Six neutrons in the 0j15/2 shell with a Gaussian force: bounds on the lowest I = 23 level

Six neutrons occupy one j = 15/2 orbit, a finite basis of 16 states. In MeV,
H = −2 n₀ − 1.28 n₂ − 0.71 n₄ − 0.44 n₆ − 0.31 n₈ − 0.22 n₁₀ − 0.17 n₁₂ − 0.14 n₁₄,
where n_J counts the pairs of angular momentum J = 0, 2, …, 14. The pair energies come, scaled and rounded, from an attraction ∝ exp(−r²/μ²) that acts only in even partial waves, with μ = 1 in units of the oscillator length. Bound E, the lowest of the three levels with total spin I = 23.

Bounds are rounded outwards (lower ones down, upper ones up), and the certificate's collected terms down. Gaps and percentages come from the printed numbers.

⟨H⟩ depends only on the mean n_J ≥ 0, so minimizing it under any conditions that every state obeys bounds E from below. There are 6·5/2 = 15 pairs, so E ≥ 15·(−2) = −30. Written as a sum over pairs, I² fixes X = 6 n₂ + 20 n₄ + 42 n₆ + 72 n₈ + 110 n₁₀ + 156 n₁₂ + 210 n₁₄ at I(I + 1) + 6·4·j(j + 1) = 552 + 1530 = 2082. These sum rules give −11.56, at n₀ = 178/35 and n₁₄ = 347/35.

The square of the rank-k multipole operator (k = 2, …, 15) can't be negative. Recoupled into pairs, it is G_k = 6 + 2 Σ R_k(J) n_J ≥ 0, with R_k(J) = −16{15/2 15/2 J; 15/2 15/2 k} (a 6j symbol). With v particles unpaired (the seniority), the quasi-spin Casimir gives n₀ = (6 − v)(12 − v)/32. Only v = 6 occurs here, so n₀ = 0.

Of these 15 inequalities the minimum violates eight. Each step imposes the violated one that raises the bound most. Only the closest runners-up are named, and bounds come from the unrounded minima.
1. G₃ = 6 − (881790 n₀ + 642694 n₂ + 194470 n₄ − 236642 n₆ − 400722 n₈ − 164970 n₁₀ + 294294 n₁₂ + 248430 n₁₄)/440895 is −9.76 there. Imposing G₃ ≥ 0 gives E ≥ −7.32, at n₀ ≈ 2.43, n₈ ≈ 4.04 and n₁₄ ≈ 8.53. In its place, n₀ ≤ 0 would give −8.07, G₁₅ (which was −4.2) would give −8.18 and G₅ (which was −13) would give −8.54.
2. G₅ = 6 − (25194 n₀ + 9386 n₂ − 8758 n₄ − 7462 n₆ + 6738 n₈ + 4914 n₁₀ − 9438 n₁₂ + 11154 n₁₄)/12597 is −8.6 there. Imposing G₅ ≥ 0 gives E ≥ −5.91, at n₀ ≈ 1.35, n₆ ≈ 4.15, n₁₂ ≈ 1.63 and n₁₄ ≈ 7.88. In its place, n₀ ≤ 0 would give −6.01, G₇ (which was −1.4) would give −6.99 and G₁₃ (which was −0.90) would give −7.13.
3. Imposing n₀ ≤ 0 gives E ≥ −5.40, at n₂ ≈ 1.86, n₆ ≈ 3.82, n₁₂ ≈ 0.838 and n₁₄ ≈ 8.47. In its place, G₇ (which was −2.7) would give −5.67.
4. G₄ = 6 + (529074 n₀ + 297882 n₂ − 57214 n₄ − 233478 n₆ − 82278 n₈ + 179010 n₁₀ + 85722 n₁₂ − 248430 n₁₄)/264537 is −2.96 there. Imposing G₄ ≥ 0 gives E ≥ −5.28, at n₂ ≈ 1.994, n₆ ≈ 1.868, n₈ ≈ 1.639, n₁₂ ≈ 2.243 and n₁₄ ≈ 7.256.
Now all 15 hold. For a certificate, subtract the conditions with rounded multipliers, collect terms, and give all 15 pairs the lowest coefficient:
H ≥ H − 0.2884 G₃ − 0.1283 G₅ − 0.4086 (−n₀) − 0.03988 G₄ − 0.004816 (X − 2082)
≥ 7.2874 − 0.8378 n₀ − 0.8379 n₂ − 0.7597 n₄ − 0.8379 n₆ − 0.8379 n₈ − 0.8347 n₁₀ − 0.8379 n₁₂ − 0.8379 n₁₄
≥ 7.2874 − 15·0.8379 ≥ −5.29. The unrounded certificate, which isn't printed, proves the stronger −5.28.
Leaving out one group at a time, the linear program falls to −8.07 without the odd-rank G_k, to −5.67 without seniority and to −5.40 without the even-rank G_k.

Trial states in this sector bound E from above. One of greatest G₂, with n_J ≈ 0, 0.64, 0.81, 1.12, 1.36, 2.22, 3.45, 5.40, gives E ≤ −4.13. The best I = 23 vector in 14 determinants (8 ms), with n_J ≈ 0, 0.70, 0.87, 0.82, 1.42, 2.40, 3.45, 5.35, gives E ≤ −4.17. The best vector's excess of 1.12 MeV over −5.29 comes from the certificate's terms (multiplier times value in the unrounded state), led by 0.2884·1.90 for G₃ (49%), 0.1283·2.73 for G₅ (31%), 0.03988·3.16 for G₄ (11%) and 0.0782·0.872 for n₄ (6%). The other 3% is rounding and smaller terms.

For O of the form a†a†a† (T1) or a†a†a (T2), the three-body terms of O†O + OO† ≥ 0 cancel, which leaves 40 matrix conditions on the n_J, of size ≤ 8. Step 4 violates 14, above all T2 at rank 9/2. That one implies −55 n₀ − 9 n₂ + 65 n₄ + 43 n₆ − n₈ + 23 n₁₀ + 98 n₁₂ − 66 n₁₄ ≥ 0, where step 4 has −198, and this cut alone gives −5.05. With all 40, a minimum (uncertified) has n_J ≈ 0, 1.27, 0.56, 1.09, 1.28, 1.72, 3.15, 5.93.
conditions | E ≥ | gap | time
sum rules | −11.56 | 397% | <1 ms
linear program | −5.28 | 60% | 1 ms
+ T1 | −5.26 | 59% | 30 ms
+ T2 | −4.65 | 26% | 80 ms
Gaps to the upper bound are shares of the 1.86 MeV spread of the pair energies. So −4.65 ≤ E ≤ −4.17 MeV, with the lower bound from the T2 row, whose own certificate isn't printed.

Adding ⟨H⟩ ≤ −4.17 and extremizing each n_J encloses its mean in the true lowest state.
J | linear program | + T1, T2
0 | 0.00 to 0.00 | 0.00 to 0.00
2 | 0.00 to 2.12 | 0.25 to 1.35
4 | 0.00 to 3.58 | 0.00 to 1.90
6 | 0.00 to 3.79 | 0.00 to 2.17
8 | 0.00 to 4.55 | 0.51 to 2.56
10 | 0.00 to 6.61 | 1.25 to 3.54
12 | 0.37 to 7.12 | 2.60 to 5.00
14 | 2.91 to 7.75 | 4.10 to 6.11